Effective mass along ∇x from the ground state's density, in a square lattice with plane group p4mm

In the infinite continuum, H = −∇² + (∇²√ρ)/√ρ has ground state √ρ, where

ρ = 1 + 0.3 C₁ + 0.4 C₂ − 0.4 C₃
C₁ = cos x + cos y
C₂ = cos x cos y
C₃ = cos 2x cos y + cos x cos 2y

For small k along ∇x the lowest band is φ|k|². Bound φ = m/m*, which is also a mean-field condensate's superfluid fraction at this density.

Bounds are rounded outwards (lower ones down, upper ones up). Percentages come from the printed numbers.

For periodic u, the state √ρ exp(iκ(x + u)) has energy κ²J, where J = ⟨ρ|∇(x + u)|²⟩ is a mean over the cell. The best u is exact to order κ², so φ = min J. Subdividing the cell proves 0.22 ≤ ρ ≤ 1.73, so φ ≥ 0.22. By Cauchy–Schwarz, any conserved current also gives a lower bound. A uniform one gives φ ≥ 1/⟨1/ρ⟩ ≥ 0.75, and straight streamlines (Leggett) the mean of each line's harmonic mean, φ ≥ 0.80. At fixed x, ρ averages to 1 + 0.3 cos x, so the best u(x) gives the harmonic mean of that, φ ≤ 0.96.

Any u has a residual r = ∇·ρ∇(x + u), and correcting it would lower J by exactly ⟨r (−∇·ρ∇)⁻¹ r⟩. Replacing ρ there by its extremes puts the minimum between J − R/0.22 and J − R/1.73, where R = ⟨r (−∇²)⁻¹ r⟩. These 15 waves are needed, with −∇²f = tf:

wave | t | mean square
f₁ = sin x | 1 | 1/2
f₂ = sin x cos y | 2 | 1/4
f₃ = sin 2x cos y | 5 | 1/4
f₄ = sin x cos 2y | 5 | 1/4
f₅ = sin 2x | 4 | 1/2
f₆ = sin 2x cos 2y | 8 | 1/4
f₇ = sin 3x | 9 | 1/2
f₈ = sin 3x cos y | 10 | 1/4
f₉ = sin x cos 3y | 10 | 1/4
f₁₀ = sin 3x cos 2y | 13 | 1/4
f₁₁ = sin 2x cos 3y | 13 | 1/4
f₁₂ = sin 4x | 16 | 1/2
f₁₃ = sin 3x cos 3y | 18 | 1/4
f₁₄ = sin 4x cos 2y | 20 | 1/4
f₁₅ = sin 2x cos 4y | 20 | 1/4

∇x·∇C₁ = −f₁, ∇x·∇C₂ = −f₂ and ∇x·∇C₃ = −2 f₃ − f₄. So u = 0 has r = −0.3 f₁ − 0.4 f₂ + 0.8 f₃ + 0.4 f₄ and R = 0.3²×(1/2)/1 + 0.4²×(1/4)/2 + 0.8²×(1/4)/5 + 0.4²×(1/4)/5 ≈ 0.1050, giving 0.52 ≤ φ ≤ 0.94, which gains nothing from below. Next vary u in f₁, f₂, f₃ and f₄.

−∇·(C₁∇f₁) = f₂ + f₅
−∇·(C₂∇f₁) = f₃
−∇·(C₃∇f₁) = (1/2) f₂ + f₆ + (3/2) f₈
−∇·(C₁∇f₂) = (1/2) f₁ + (3/2) f₃ + (3/2) f₄
−∇·(C₂∇f₂) = (1/2) f₅ + f₆
−∇·(C₃∇f₂) = (1/4) f₁ + (1/4) f₃ − (1/4) f₄ + (3/4) f₇ + (5/4) f₁₀ + (5/4) f₁₁
−∇·(C₁∇f₃) = (3/2) f₂ + 2 f₅ + 3 f₆ + (7/2) f₈
−∇·(C₂∇f₃) = (1/2) f₁ + f₄ + (3/2) f₇ + 2 f₁₀
−∇·(C₃∇f₃) = (1/4) f₂ + (5/4) f₈ + (5/4) f₉ + 2 f₁₂ + (9/4) f₁₃ + (5/2) f₁₄
−∇·(C₁∇f₄) = (3/2) f₂ + 3 f₆ + (7/2) f₉
−∇·(C₂∇f₄) = f₃ + 2 f₁₁
−∇·(C₃∇f₄) = −(1/4) f₂ + (1/2) f₅ + (5/4) f₈ − (5/4) f₉ + (9/4) f₁₃ + (5/2) f₁₅

With coefficients c₁, c₂, c₃ and c₄, J = 1 + 0.3 c₁ + 0.2 c₂ − 0.4 c₃ − 0.2 c₄ + 0.5 c₁² + 0.05 c₁c₂ + 0.2 c₁c₃ + 0.5 c₂² + 0.175 c₂c₃ + 0.275 c₂c₄ + 1.25 c₃² + 0.2 c₃c₄ + 1.25 c₄². Near its minimum, u = −0.33 f₁ − 0.24 f₂ + 0.2 f₃ + 0.09 f₄ has J ≈ 0.8784 and
r = 0.002 f₁ − 0.0065 f₂ − 0.02 f₃ + 0.002 f₄ + 0.045 f₅ − 0.297 f₆ − 0.192 f₇ − 0.263 f₈ − 0.0395 f₉ − 0.28 f₁₀ − 0.192 f₁₁ + 0.16 f₁₂ + 0.261 f₁₃ + 0.2 f₁₄ + 0.09 f₁₅.
Then R ≈ 0.0114 (its largest parts being 24% from f₆, 18% from f₇ and 15% from f₈), so 0.826 ≤ φ ≤ 0.872. The best u has the symmetry of ∇x·∇ρ, and all such waves up to a cutoff give:

symmetrized waves in u | J ≤ | φ ≥ | φ ≤ | width/(1 − φ) | time
5 with t ≤ 5 | 0.879 | 0.827 | 0.872 | 33% | 1 ms
11 with t ≤ 13 | 0.871 | 0.850 | 0.868 | 13% | 0.9 ms
25 with t ≤ 32 | 0.8652 | 0.8636 | 0.8650 | 1.0% | 0.8 ms
56 with t ≤ 72 | 0.864720 | 0.864672 | 0.864714 | 0.031% | 1 ms
124 with t ≤ 157 | 0.86470407 | 0.86470351 | 0.86470400 | 0.00036% | 2 ms

So 1.15646510 ≤ m*/m ≤ 1.15646576. Second order in ρ − 1 gives 1 − 0.1050, which is provably too high, by about 22% of 1 − φ.

Changing the modulation gives:

ρ | second order | certified φ
1 + 0.15 C₁ + 0.2 C₂ − 0.2 C₃ | 0.974 | [0.971, 0.972]
1 − 0.15 C₁ − 0.2 C₂ + 0.2 C₃ | 0.974 | [0.974, 0.975]
1 + 0.4 C₂ − 0.4 C₃ | 0.940 | [0.937, 0.938]
1 + 0.3 C₁ − 0.4 C₃ | 0.915 | [0.906, 0.907]
1 + 0.3 C₁ + 0.4 C₂ | 0.935 | [0.939, 0.940]